Proving Temple's hypothesis for ¹A₁, ³A₁ and ³B₂ in two electrons on charges 1, 3/2, 1, 1 and 1 (centred square, R = 2 bohr)

Two electrons move in the continuum around fixed point charges: X(2), X(3), X(4) and X(5) go round a square, at a distance R from X(1) at its centre, where R = 2. In atomic units Ĥ = h₁ + h₂ + 1/r₁₂, with h = −∇²/2 − 1/r_X(1) − (3/2)/r_X(2) − 1/r_X(3) − 1/r_X(4) − 1/r_X(5). Energies omit the Coulomb energy among the centres, 3·1/2 + (3/2)/2 + 2·1/2.828 + 2·(3/2)/2.828 + 1/4 + (3/2)/4 ≈ 4.643. The point group is C2v, with X(1) at (0, 0, −0.18), X(2) at (0, 0, 1.82), X(3) at (0, 2.00, −0.18) and X(4) at (0, 0, −2.18) and the others placed by symmetry. In each of the sectors ¹A₁ (totally symmetric), ³A₁ and ³B₂ (transforming like y), the levels are E₀ ≤ E₁ ≤ …, with each multiplet counted once. How much repulsion must a bound on E₁ keep for Temple's inequality to bound E₀?

Bounds are rounded outwards (lower ones and ρ down, upper ones up). Gaps and widths come from the printed numbers, and the gaps are rounded up.

For a normalized ψ of K symmetrized correlated Gaussians, λ = ⟨Ĥ⟩ is an upper bound and r = (Ĥ − λ)ψ is the residual. If λ < ρ ≤ E₁, then (Ĥ − E₀)(Ĥ − ρ) ≥ 0, which gives Temple's E₀ ≥ λ − ‖r‖²/(ρ − λ). Even with half its kinetic energy, h is certified to stay above −4.5. So with T the electrons' kinetic energy and any s > 0, Ĥ + c ≥ (T + s)/2 for c = 9 + s/2. Dividing the product by Ĥ + c discounts the residual's short wavelengths, and gives the weighted bound E₀ ≥ λ − μ(ρ + c)/(ρ − λ) for a certified μ ≥ 2⟨r|(T + s)⁻¹|r⟩. Both norms are rounded up far enough to cover the rounding of λ.

The states of h below −0.797 are counted by the eigenvalues above 1 of its Birman–Schwinger kernel. Expanding that in 1425 Sturmians, with a bound on the rest, shows that eigenvalue number 24 is at most 0.98, so there are only 23: 10×a₁ + 6×b₂ + 5×b₁ + 2×a₂. Gaussian orbitals |i⟩ approximate those, and b₁ + a₂ + 3×a₁ + 3×b₂ more, marked °, allow for correlation. Bounds on their residuals prove h ≥ Σ eᵢ|i⟩⟨i| − 0.797(1 − P), where P projects on all 31. These are the main ones used below, with their radius about the centre of charge, their mean inverse distance from each kind of centre (which shows where they sit) and their e:

orbital | √⟨r²⟩ | ⟨1/r_X(1)⟩ | ⟨1/r_X(2)⟩ | ⟨1/r_X(3)⟩ | ⟨1/r_X(4)⟩ | e
1a₁ | 1.55 | 0.94 | 0.89 | 0.47 | 0.40 | −2.8177
2a₁ | 1.93 | 0.71 | 1.05 | 0.42 | 0.50 | −2.3914
1b₂ | 2.11 | 0.56 | 0.40 | 0.72 | 0.37 | −2.1107
3a₁ | 2.36 | 0.55 | 0.44 | 0.43 | 0.98 | −1.8550
4a₁ | 2.4 | 0.73 | 0.39 | 0.64 | 0.38 | −1.7251
2b₂ | 2.7 | 0.42 | 0.47 | 0.40 | 0.35 | −1.4018
6a₁ | 3.5 | 0.42 | 0.46 | 0.30 | 0.34 | −1.1719
7a₁ | 3.1 | 0.38 | 0.42 | 0.36 | 0.46 | −1.1107
3b₂ | 3.7 | 0.38 | 0.29 | 0.37 | 0.28 | −1.1106
12a₁° | 3.2 | 0.71 | 0.60 | 0.34 | 0.40 | −0.6487

Without repulsion a configuration has its bare energy, the sum of its e. A state with an electron outside P is only known to lie above −2.8177 − 0.797 = −3.6147, a ceiling on every bound from these orbitals. Bazley's projection restores part of the repulsion: by Cauchy–Schwarz, 1/r₁₂ is at least the operator that is (Q r₁₂ Q)⁻¹ on a set Q of configurations and 0 elsewhere, so that replacement lowers every level. A bound is set either by an eigenvalue of the matrix inside Q or by something left outside. Q starts from the lowest two configurations. Each later step adds the lowest one outside if that holds the bound down, and otherwise the one that gains most at that step. The first few give a certificate: with their bare energies D on a diagonal and a rounded matrix M ≥ Q r₁₂ Q, completing squares in D + M⁻¹ − x leaves as many negative ones as there are eigenvalues below x. That is done with the exact M⁻¹ and shown rounded, without terms under 0.0005, and rounding M and x can leave it a little below the table's row for the same configurations. The conclusions use each table's last row, and not these short certificates. Each table also shows how far below λ the two bounds on E₀ fall with that ρ, rounded up.

¹A₁ has 13·14/2 (a₁⊗a₁) + 9·10/2 (b₂⊗b₂) + 6·7/2 (b₁⊗b₁) + 3·4/2 (a₂⊗a₂) = 163 configurations. With K = 256 (65 s), λ = −5.026340, ‖r‖² = 0.0391, s = 2, c = 10 and μ = 1.74×10⁻⁵.

added to Q | its bare energy | ρ set by | ρ | ρ − λ | Temple gap | weighted gap
nothing |  | 1a₁ 2a₁ | −5.210 | −0.183660 | no bound | no bound
(1a₁)² | −2.8177 − 2.8177 = −5.6354 | Q's matrix | −5.100 | −0.073660 | no bound | no bound
1a₁ 2a₁ | −2.8177 − 2.3914 = −5.2091 | (2a₁)² | −4.783 | 0.243340 | 0.161 | 0.000374
(2a₁)² | −2.3914 − 2.3914 = −4.7828 | 1a₁ 3a₁ | −4.673 | 0.353340 | 0.111 | 0.000263
1a₁ 3a₁ | −2.8177 − 1.8550 = −4.6727 | Q's matrix | −4.609 | 0.417340 | 0.0937 | 0.000225
1a₁ 6a₁ | −2.8177 − 1.1719 = −3.9896 | Q's matrix | −4.599 | 0.427340 | 0.0915 | 0.000220
1a₁ 12a₁° | −2.8177 − 0.6487 = −3.4664 | Q's matrix | −4.594 | 0.432340 | 0.0905 | 0.000218
all 163 |  | Q's matrix | −4.559 | 0.467340 | 0.0837 | 0.000203

In this order it takes two configurations to lift ρ above λ. For the first three, with x = −4.608:

rows of M | rows of M⁻¹, to four decimals | diagonal of D + M⁻¹ − x
1.868  −0.118  −0.483 | 0.5694  0.0496  0.1197 | −0.4580
−0.118  1.667  −0.130 | 0.0496  0.6068  0.0437 | 0.0057
−0.483  −0.130  2.352 | 0.1197  0.0437  0.4522 | 0.2774

The quadratic form is about −0.458(v₁ − 0.108v₂ − 0.261v₃)² + 0.309(v₃ + 0.184v₂)² + 0.0007v₂². Outside Q nothing is below 1a₁ 3a₁ at −4.6727, so E₁ ≥ −4.6727.

³A₁ has 13·12/2 (a₁⊗a₁) + 9·8/2 (b₂⊗b₂) + 6·5/2 (b₁⊗b₁) + 3·2/2 (a₂⊗a₂) = 132 configurations. With K = 256 (62 s), λ = −4.795632, ‖r‖² = 0.0386, s = 2, c = 10 and μ = 1.27×10⁻⁵.

added to Q | its bare energy | ρ set by | ρ | ρ − λ | Temple gap | weighted gap
nothing |  | 1a₁ 3a₁ | −4.673 | 0.122632 | 0.315 | 0.000552
1a₁ 2a₁ | −2.8177 − 2.3914 = −5.2091 | 1a₁ 3a₁ | −4.673 | 0.122632 | 0.315 | 0.000552
1a₁ 3a₁ | −2.8177 − 1.8550 = −4.6727 | 1a₁ 4a₁ | −4.543 | 0.252632 | 0.153 | 0.000275
1a₁ 4a₁ | −2.8177 − 1.7251 = −4.5428 | Q's matrix | −4.319 | 0.476632 | 0.0810 | 0.000152
2a₁ 6a₁ | −2.3914 − 1.1719 = −3.5633 | Q's matrix | −4.317 | 0.478632 | 0.0807 | 0.000151
3a₁ 4a₁ | −1.8550 − 1.7251 = −3.5801 | Q's matrix | −4.314 | 0.481632 | 0.0802 | 0.000150
2a₁ 7a₁ | −2.3914 − 1.1107 = −3.5021 | Q's matrix | −4.312 | 0.483632 | 0.0799 | 0.000150
all 132 |  | Q's matrix | −4.299 | 0.496632 | 0.0778 | 0.000146

Dropping the repulsion already gives ρ > λ. For the first three, with x = −4.321:

rows of M | rows of M⁻¹, to four decimals | diagonal of D + M⁻¹ − x
2.64  −0.26  −0.17 | 0.3837  0.0346  0.0237 | −0.5044
−0.26  2.88  0.01 | 0.0346  0.3503  0.0009 | −0.0014
−0.17  0.01  2.74 | 0.0237  0.0009  0.3664 | 0.1446

The quadratic form is about −0.504(v₁ − 0.069v₂ − 0.047v₃)² + 0.146(v₃ + 0.017v₂)² + 0.0010v₂². Outside Q nothing is below 2a₁ 3a₁ at −4.2464, so E₁ ≥ −4.321, against the table's −4.319.

³B₂ has 13·9 (a₁⊗b₂) + 6·3 (b₁⊗a₂) = 135 configurations. With K = 256 (67 s), λ = −4.522303, ‖r‖² = 0.0283, s = 2, c = 10 and μ = 1.32×10⁻⁵.

added to Q | its bare energy | ρ set by | ρ | ρ − λ | Temple gap | weighted gap
nothing |  | 2a₁ 1b₂ | −4.503 | 0.019303 | 1.47 | 0.003760
1a₁ 1b₂ | −2.8177 − 2.1107 = −4.9284 | 2a₁ 1b₂ | −4.503 | 0.019303 | 1.47 | 0.003760
2a₁ 1b₂ | −2.3914 − 2.1107 = −4.5021 | 1a₁ 2b₂ | −4.220 | 0.302303 | 0.0937 | 0.000253
1a₁ 2b₂ | −2.8177 − 1.4018 = −4.2195 | Q's matrix | −4.146 | 0.376303 | 0.0753 | 0.000206
2a₁ 3b₂ | −2.3914 − 1.1106 = −3.5020 | Q's matrix | −4.142 | 0.380303 | 0.0745 | 0.000204
3a₁ 2b₂ | −1.8550 − 1.4018 = −3.2568 | Q's matrix | −4.138 | 0.384303 | 0.0737 | 0.000202
1b₂ 6a₁ | −2.1107 − 1.1719 = −3.2826 | Q's matrix | −4.135 | 0.387303 | 0.0731 | 0.000200
all 135 |  | Q's matrix | −4.122 | 0.400303 | 0.0707 | 0.000194

Dropping the repulsion already gives ρ > λ. For the first three, with x = −4.147:

rows of M | rows of M⁻¹, to four decimals | diagonal of D + M⁻¹ − x
2.71  −0.05  0.13 | 0.3699  0.0058  −0.0163 | −0.4115
−0.05  2.81  −0.13 | 0.0058  0.3567  0.0157 | 0.0016
0.13  −0.13  2.90 | −0.0163  0.0157  0.3463 | 0.2738

The quadratic form is about −0.412(v₁ − 0.014v₂ + 0.040v₃)² + 0.274(v₃ + 0.056v₂)² + 0.0008v₂². Outside Q nothing is below 1b₂ 3a₁ at −3.9657, so E₁ ≥ −4.147, against the table's −4.146.

Below, E₀ is enclosed by λ and the smallest gap. Separate Ritz calculations bound E₁ from above. The width of E₀'s enclosure is given relative to the ionization energy (the ion's ground energy, from a separate trial function, less this level's upper bound: −2.816 + 5.026 = 2.210 for ¹A₁, −2.816 + 4.795 = 1.979 for ³A₁, −2.816 + 4.522 = 1.706 for ³B₂).

sector | leading configurations of E₀ → E₁ (uncertified) | E₀ | width | E₁ | E₁ − E₀
¹A₁ | (1a₁)² (91%) → 1a₁ 2a₁ (83%) | [−5.026543, −5.026340] | 0.0092% | [−4.559, −4.523] | [0.467, 0.504]
³A₁ | 1a₁ 2a₁ (98%) → 1a₁ 3a₁ (96%) | [−4.795778, −4.795632] | 0.0074% | [−4.299, −4.284] | [0.496, 0.512]
³B₂ | 1a₁ 1b₂ (98%) → 2a₁ 1b₂ (97%) | [−4.522497, −4.522303] | 0.011% | [−4.122, −4.113] | [0.400, 0.410]

The lowest triplet is ³A₁, as the same methods give ³B₂ ≥ −4.522497, ³B₁ ≥ −4.1045 and ³A₂ ≥ −3.7223.